Is the CCSD density matrix that of any state? Bismuthine (BiH₃) with Bi–H at 3.6 Å, (6e, 6o)

The model geometry is C3v, with these bond lengths in Å: each Bi–H 1.80. Angle: H1–Bi–H2 90°. From there Bi–H1, Bi–H2 and Bi–H3 are set to 3.6 Å, the pieces moving rigidly. H is the Coulomb Hamiltonian of 6 electrons in the 6 natural orbitals of a ¹A′ CASSCF/def2-SVP (core potential on Bi) solution, with 10 inner orbitals (7 a′, 3 a″) kept full. This finite model is defined by its integrals in double precision, and its lower bounds say nothing about the continuum.

Orbitals (Cs labels; main atomic weights):
1 (a′): σ(Bi–H); H 1s 50%, Bi 6p 50%
2 (a′): σ(Bi–H1); Bi 6p 50%, H1 1s 33%
3 (a″): σ(Bi–H2, Bi–H3); H2/H3 1s 50%, Bi 6p 50%
4 (a′): σ*(Bi–H1); Bi 6p 50%, H1 1s 33%
5 (a″): σ*(Bi–H2, Bi–H3); Bi 6p 50%, H2/H3 1s 49%
6 (a′): σ*(Bi–H); Bi 6p 50%, H 1s 49%

The determinant Φ with occupations |222000⟩ lies at −214.7308 hartree. E is H's lowest singlet eigenvalue, in millihartree (mEh) from there, and −E will be called the correlation energy. Which positivity conditions do the CCSD moments break, and does that take the CCSD energy below E?

Energy bounds are rounded outwards (lower ones down, upper ones up), and the Hartree–Fock, MP2, CCSD and CCSD(T) energies towards E. The bounds' gaps, and the percentages that follow, come from the printed numbers.

⟨H⟩ is linear in the one- and two-electron density matrices (the moments), so its minimum under conditions that every state obeys is a lower bound, here certified in interval arithmetic. The minimizing moments are called the optimum. With annihilators a, occupations n = a†a and their total N, ⟨B†B⟩ ≥ 0 for any linear combination B of monomials aa (D), a†a† (Q) or a†a (G). For aaa (T1) or a†aa (T2), the three-electron terms cancel in ⟨B†B + BB†⟩ ≥ 0. The moments are spin-invariant, and obey the sum rules ⟨X(N − 6)⟩ = ⟨XS_z⟩ = 0 for X = 1 or a†a.

Full CI (95 ¹A′ functions) gives a state Ψ with the leading weights |222000⟩ 0.184, |112101⟩ 0.101, |121011⟩ 0.101, |211110⟩ 0.090, |202200⟩ 0.077, |220020⟩ 0.077. Ψ proves E ≤ −361.071 and is numerically exact, so a lower bound's gap to that is its own slack. MP2, CCSD (iterated from the CISD amplitudes) and CCSD(T) are floating-point values for the same H, on the restricted Hartree–Fock solution that Φ relaxes to. Its HOMO–LUMO gap is 0.21 hartree. In mEh from Φ, it lies at −2.803, MP2 at −202.183, CCSD at −487.297 and CCSD(T) at −487.412.

The CCSD moments are symmetrized matrix elements between its left (Λ) and right states. They obey the sum rules and give its energy, but since the two states differ, squares need not be positive. Like the optima, they are uncertified. In this selection, n with no arrow counts both spins, and S is an orbital's spin.
rounded mean of | Ψ | CCSD | DQG+T1+T2 | DQG
n₁ | 1.244 | 0.678 | 1.246 | 1.300
n₂, n₃ | 1.243 | 0.677 | 1.245 | 1.299
n₄, n₅ | 0.757 | 1.323 | 0.755 | 0.701
n₆ | 0.756 | 1.321 | 0.754 | 0.700
a†₄↑a†₄↓a₂↓a₂↑ | −0.329 | −0.468 | −0.329 | −0.353
a†₆↑a†₆↓a₁↓a₁↑ | −0.319 | −0.659 | −0.318 | −0.315
a†₄↑a†₄↓a₁↓a₁↑ | −0.020 | 0.391 | −0.022 | −0.080
S₁·S₂ | −0.087 | −0.047 | −0.089 | −0.111
S₁·S₆ | 0.075 | 0.269 | 0.076 | 0.074

An eigenvalue is the least value of a condition's mean square over B with coefficients of norm 1. For the CCSD moments:
condition | eigenvalue | its operator B
D | −0.67 | 0.44 a₃↓a₂↑ − 0.44 a₃↑a₂↓ + 0.38 a₅↓a₄↑ − 0.38 a₅↑a₄↓ − 0.31 a₃↓a₁↑ + …
Q | −0.67 | 0.44 a†₄↑a†₅↓ − 0.44 a†₄↓a†₅↑ + 0.38 a†₂↑a†₃↓ − 0.38 a†₂↓a†₃↑ + 0.31 a†₅↑a†₆↓ + …
G | −2.5 | 0.33 n₂↑ + 0.33 n₂↓ + 0.33 n₃↑ + 0.33 n₃↓ + 0.33 n₁↑ + …
T1 | −1.3 | 0.57 a₆↑a₄↓a₄↑ + 0.57 a₆↑a₅↓a₅↑ − 0.42 a₆↑a₁↓a₁↑ + 0.15 a₄↓a₂↑a₁↑ + 0.15 a₅↓a₃↑a₁↑ + …
T2 | −2.9 | 0.30 n₂↑a₄↑ + 0.30 n₁↑a₄↑ + 0.30 n₃↑a₄↑ + 0.30 n₂↓a₄↑ + 0.28 n₁↓a₄↑ + …

CCSD violates D, for example on orbitals 2 [σ(Bi–H1)], 3 [σ(Bi–H2, Bi–H3)], 4 [σ*(Bi–H1)] and 5 [σ*(Bi–H2, Bi–H3)]. Take B₁ = a₅↑a₄↓ and B₂ = a₃↓a₂↑.
rounded mean of | Ψ | CCSD
B₁†B₁ = n₄↓n₅↑ | 0.174 | 0.203
B₂†B₂ = n₂↑n₃↓ | 0.417 | −0.120
B₁†B₂ = a†₄↓a†₅↑a₃↓a₂↑ | 0.208 | 0.534
The last column's −0.120 for B₂ is already impossible, and the cross term makes it worse. For B = B₁ − B₂, ⟨B†B⟩ = 0.203 − 0.120 − 2×0.534 = −0.985, against 0.175 in Ψ.

CCSD violates Q, for example on orbitals 2 [σ(Bi–H1)], 3 [σ(Bi–H2, Bi–H3)], 4 [σ*(Bi–H1)] and 5 [σ*(Bi–H2, Bi–H3)]. Take B₁ = a†₂↑a†₃↓ and B₂ = a†₄↓a†₅↑.
rounded mean of | Ψ | CCSD
B₁†B₁ = (1−n₂↑)(1−n₃↓) = 1 − n₂↑ − n₃↓ + n₂↑n₃↓ | 0.174 | 0.203
B₂†B₂ = (1−n₄↓)(1−n₅↑) = 1 − n₄↓ − n₅↑ + n₄↓n₅↑ | 0.417 | −0.120
B₁†B₂ = a₃↓a₂↑a†₄↓a†₅↑ = a†₄↓a†₅↑a₃↓a₂↑ | 0.208 | 0.534
The last column's −0.120 for B₂ is already impossible, and the cross term makes it worse. For B = B₁ − B₂, ⟨B†B⟩ = 0.203 − 0.120 − 2×0.534 = −0.985, against 0.175 in Ψ.

CCSD violates G, for example on orbitals 1 [σ(Bi–H)] and 4 [σ*(Bi–H1)]. For B = a†₄↑a₁↓, B†B = n₁↓(1−n₄↑) = n₁↓ − n₁↓n₄↑ has the mean 0.376 in Ψ, but −0.394 in CCSD.

CCSD violates T1, for example on orbitals 1 [σ(Bi–H)], 2 [σ(Bi–H1)] and 3 [σ(Bi–H2, Bi–H3)]. For B = a₃↑a₂↑a₁↑ (braces are anticommutators), {B†, B} = n₁↑n₂↑n₃↑ + (1−n₁↑)(1−n₂↑)(1−n₃↑) = 1 − n₁↑ − n₂↑ − n₃↑ + n₁↑n₂↑ + n₁↑n₃↑ + n₂↑n₃↑ has the mean 0.238 in Ψ, but −0.787 in CCSD.

CCSD violates T2, for example on orbitals 1 [σ(Bi–H)], 4 [σ*(Bi–H1)] and 5 [σ*(Bi–H2, Bi–H3)]. For B = a†₁↓a₅↑a₄↑, {B†, B} = (1−n₁↓)n₄↑n₅↑ + n₁↓(1−n₄↑)(1−n₅↑) = n₁↓ − n₁↓n₄↑ − n₁↓n₅↑ + n₄↑n₅↑ has the mean 0.254 in Ψ, but −1.062 in CCSD.

The lower bounds L are:
conditions | L | gap over −E | seconds
DQ | −678.870 | 88% | 0.07
DQG | −365.920 | 1.3% | 0.2
DQG+T1 | −361.777 | 0.20% | 0.3
DQG+T1+T2 | −361.223 | 0.042% | 0.9
Each comes with an identity ⟨H⟩ − L = a sum of squares, which holds for any moments that obey the sum rules. Split by condition, the certificates found give, in mEh:
certificate | moments | D | Q | G | T1 | T2 | rounding | ⟨H⟩ − L
DQ | Ψ | 158.880 | 158.919 | – | – | – | 0.000 | 317.799
DQ | CCSD | 100.190 | 91.382 | – | – | – | 0.001 | 191.573
DQG | Ψ | 0.393 | 0.099 | 4.357 | – | – | 0.000 | 4.849
DQG | CCSD | −19.572 | −18.152 | −83.654 | – | – | 0.001 | −121.377
DQG+T1 | Ψ | 0.137 | 0.003 | 0.008 | 0.557 | – | 0.001 | 0.706
DQG+T1 | CCSD | −42.458 | −59.038 | −11.995 | −12.030 | – | 0.001 | −125.520
DQG+T1+T2 | Ψ | 0.002 | 0.001 | 0.005 | 0.000 | 0.144 | 0.000 | 0.152
DQG+T1+T2 | CCSD | −21.897 | −61.115 | −11.627 | −0.003 | −31.433 | 0.001 | −126.074

DQG already shows that CCSD is below E, and DQG+T1+T2 puts it at least 126.074 mEh below (about 35% of −E). The most negative term of the DQG certificate is from G. DQG already shows that CCSD(T) is below E, and DQG+T1+T2 puts it at least 126.189 mEh below (about 35% of −E). MP2 is at least 158.888 mEh above E (about 44% of −E).